Onsager's bound for 74 ions in a round harmonic trap

74 classical point ions move in three dimensions: 12 of kind A (charge q = 1, stiffness s = 1), 50 of kind B (charge q = 1, stiffness s = 3) and 12 of kind C (charge q = 1, stiffness s = 4). A pair at distance r has the energy qq′/r, and the trap gives each particle qsρ²/2, where ρ is its distance from the centre. Enclose the lowest energy E₀.

Bounds are rounded outwards (lower ones down, upper ones up). Percentage gaps come from the printed bounds.

Onsager's idea is to smear each charge over a ball of radius a. By Newton's theorem that can only lower the repulsions, and it adds the self-energy 3q²/(5a). The result is a charged fluid, whose energy is convex in its density, so it can't lie below the fluid's equilibrium.

The fluid. A layer that encloses the charge y balances at ρ³ = y/s, and adds (3/2)(sy²)^(1/3) per unit charge, whose integral is 0.9(sy⁵)^(1/3). Stiffer kinds lie inside, with empty gaps between them.
kind | y | ρ | energy
C | 0 to 12 | 0 to 1.442 | 89.860
B | 12 to 62 | 1.587 to 2.744 | 1179.030
A | 62 to 74 | 3.958 to 4.198 | 299.792
The total is 1568.682.

Smearing also raises a particle's trap energy by (3/10)qsa². The two costs are least at a³ = q/s, when the ball has the fluid's density, and then total 0.9q²/a. The table uses the unrounded a.
kind | a | cost each | cost in all
A | 1 | 0.9 | 10.800
B | 0.6934 | 1.29802 | 64.901
C | 0.63 | 1.42866 | 17.144
Subtracting 92.845 gives E₀ ≥ 1475.83.

The best of 300 numerical descents gives 1475.83 ≤ E₀ ≤ 1482.55. Its particles lie at these ρ:
kind | fluid | crystal | 2a | median distance to the nearest particle of any kind
A | 3.96–4.20 | 12 at 4.04 | 2.00 | 1.91
B | 1.59–2.74 | 50 at 2.14–2.28 | 1.39 | 1.12
C | 0.00–1.44 | 12 at 1.00–1.02 | 1.26 | 1.05

Overlapping balls account for 3.9% of the gap (uncertified, from unrounded values): 140 BB pairs within 1.39, the closest at 1.09 (3.2%); 16 BC pairs within 1.32, the closest at 1.27 (under 0.1%) and 30 CC pairs within 1.26, the closest at 1.04 (0.7%). The rest is the smeared crystal's energy above the fluid's. Relative to the correlation energy, 86.13, by which the crystal undercuts the 1568.682 of the fluid, the gap is 7.8%. Other shapes, each at its best size, do no better:
smearing | lower bound | gap
hollow spheres | 1471.2 | 13%
Gaussian clouds | 1472.68 | 11%
balls of one radius, 0.706 | 1474.39 | 9.5%

By the virial theorem the trap holds a third of E₀, so in any ground state its energy is between 491.94 and 494.19.